How much frustration a ferromagnet on a bond-depleted triangular lattice survives, J = (J₁, −0.25, −1, −1)

Spins 1/2 sit on an infinite triangular lattice with 1/6 of its bonds removed. Its 2D cell has four sites (A1, A2, B1, B2), and A1(1,0) is A1 shifted by (1,0) cells. Each cell's ten bonds form four symmetry classes:
class 1, J₁ > 0: A1–A1(1,0), A2–A2(1,0) (making chains)
class 2, J₂ = −0.25: A1–B2(0,−1), A1–B2(−1,−1), A2–B1, A2–B1(−1,0) (making chains)
class 3, J₃ = −1: B1–B2, B1–B2(1,0) (making chains)
class 4, J₄ = −1: A1–A2, A1–A2(−1,0) (making chains)
H = Σ J Sᵢ·Sⱼ counts each bond once, with ħ = 1. Bound J₁*, the largest J₁ at which the fully polarized state is a ground state.

Bounds, including the single magnon's threshold, are rounded outwards (lower ones down, upper ones up), and a tiny safety margin can shift even round values. Gaps and percentages come from the printed bounds, but the figure after “at least” is the exact difference, rounded down.

Let p₁, p₂, p₃, p₄ average the singlet projector Π = 1/4 − S·S by class. A cell's energy exceeds the polarized state's by −2J₁p₁ + p₂ + 2p₃ + 2p₄. Three spins obey aΠ₁₂ + bΠ₂₃ ≥ Π₁₃/(1/a + 1/b) for a, b > 0, like conductances in series. The path A1–A2–A1(1,0) spans a class-1 bond. Sharing each ferromagnetic coupling among that path's symmetry copies gives 1/2 to each of its two class-4 bonds. So J₁* ≥ 1/(2 × 2) = 1/4.

To test a magnon, tilt the spins by small angles proportional to u = 1, 0, 0, 0 on A1, A2, B1, B2, changing sign with each step along the first axis. A bond's Π is then proportional to (Δu)², and by class Σ(Δu)² is 4, 2 × 1² = 2, 0 and 2 × 1² = 2. So J₁* ≤ (0.25 × 2 + 2)/4 = 5/8 = 0.625.

Each of these optimized states lies below the polarized one for J₁ over its entry, by interval arithmetic.
state | J₁* ≤
one magnon, with Bloch phases (104°, 0°) per cell | 0.481
two magnons over 3000 nearby relative positions, with Bloch phases (0°, 0°) per cell | 0.450
three magnons over 9000 nearby relative positions, with Bloch phases (0°, 0°) per cell | 0.456
four magnons over 12000 nearby relative positions, with Bloch phases (0°, 180°) per cell | 0.469
twelve unentangled spins, repeated by (3,0) (0,1), with p₁ = 0.11 | 0.501
two 12-site clusters, repeated by (4,−1) (2,1), with p₁ = 0.51 | 0.471
two 12-site clusters joined by two 4-site gates, repeated by (3,1) (3,−1), with p₁ = 0.54 | 0.468

Spread the coefficients of −2J₁p₁ + p₂ + 2p₃ + 2p₄ over a cluster to make an operator W, perhaps with added terms whose weights cancel over equivalent places. If W ≥ 0, then summing its symmetry copies shows that no state lies below the polarized one, so J₁* ≥ J₁. Here are six of 48 clusters tried with tuned weights, each the best trade-off of bound and simplicity in its size range, except V, picked as a weaker contrast:
I, A1 with two of its six neighbours and three further sites: A1, A2, A2(−1,0), B1(−1,0), B2, B2(−1,0)
II, a class-2 bond with six of its seven neighbours and one further site: A1, B2(0,−1), A1(1,0), A2, A2(−1,0), A1(−1,0), B2(−1,−1), B1(−1,−1), A2(1,0)
III, A1 with its six neighbours and four further sites: A1, A2, A2(−1,0), B1(−1,0), B2(0,−1), B2(−1,−1), B1(−1,−1), A1(1,0), A1(−1,0), A2(1,0), A2(−2,0)
IV, B1 with its four neighbours and eight further sites: B1, B2, B2(1,0), A1(1,1), A2, A2(1,0), A1(1,0), B1(1,0), B1(−1,0), A2(−1,0), A2(2,0), A1, A1(2,0)
V, a triangle with seven of its nine neighbours and three further sites: A1, A2, A2(−1,0), B1(−1,0), B2(0,−1), B2(−1,−1), B1(−1,−1), A1(1,0), A1(−1,0), A2(1,0), A2(−2,0), B2, B2(−1,0)
VI, a class-4 bond with its eight neighbours and four further sites: A1, A2, A1(1,0), A2(−1,0), A1(−1,0), A2(1,0), B1(−1,0), B2(0,−1), B1, B2(−1,−1), A1(2,0), A2(−2,0), B2, B1(−1,−1)
The table has the best J₁ at which a search by Newton's method certified each, to 0.001, with the number of free weights in brackets.
cluster | sites | equal weights | tuned weights | added pair terms | added four-site terms | gap relative to 0.450 | seconds
I | 6 | 0.374 | none free | none free | none free | 17% | <0.1
II | 9 | 0.379 | 0.420 (11) | 0.421 (20) | not run | 6.4% | 0.9
III | 11 | 0.363 | 0.424 (6) | 0.430 (12) | not run | 4.4% | 2
IV | 13 | 0.356 | 0.427 (8) | 0.431 (18) | not run | 4.2% | 8
V | 13 | 0.363 | 0.424 (7) | 0.432 (21) | not run | 4.0% | 11
VI | 14 | 0.373 | 0.427 (9) | 0.435 (24) | not run | 3.3% | 14

At J₁ = 0.42, number the sites of III from 1 to 11 and share out these weights evenly:
Π, class 1, total −0.84: −0.56 over 1–8, 1–9; −0.18 over 2–3; −0.1 over 2–10, 3–11
Π, class 2, total 1: 0.5 over 1–5, 1–6; 0.04 over 2–4, 3–4; 0.46 over 5–8, 6–9
Π, class 3, total 2: 2 over 5–7, 6–7
Π, class 4, total 2: 1.1 over 1–2, 1–3; 0.71 over 2–8, 3–9; 0.19 over 8–10, 9–11
Interval Cholesky factorization proves W ≥ 0.0022 outside the polarized multiplet, where it vanishes, so J₁* ≥ 0.42. The table's 0.424 comes from a separate certificate at that J₁, with the weights tuned to seven decimals.

The best lower bound is the table's entry for VI with added pair terms, whose certificate isn't printed. So 0.435 ≤ J₁* ≤ 0.450. Cluster VI closes 93% of the distance from 0.25 to 0.450. The softest single magnon found would put the threshold at 0.481, which the state of two magnons proves too high by at least 0.031.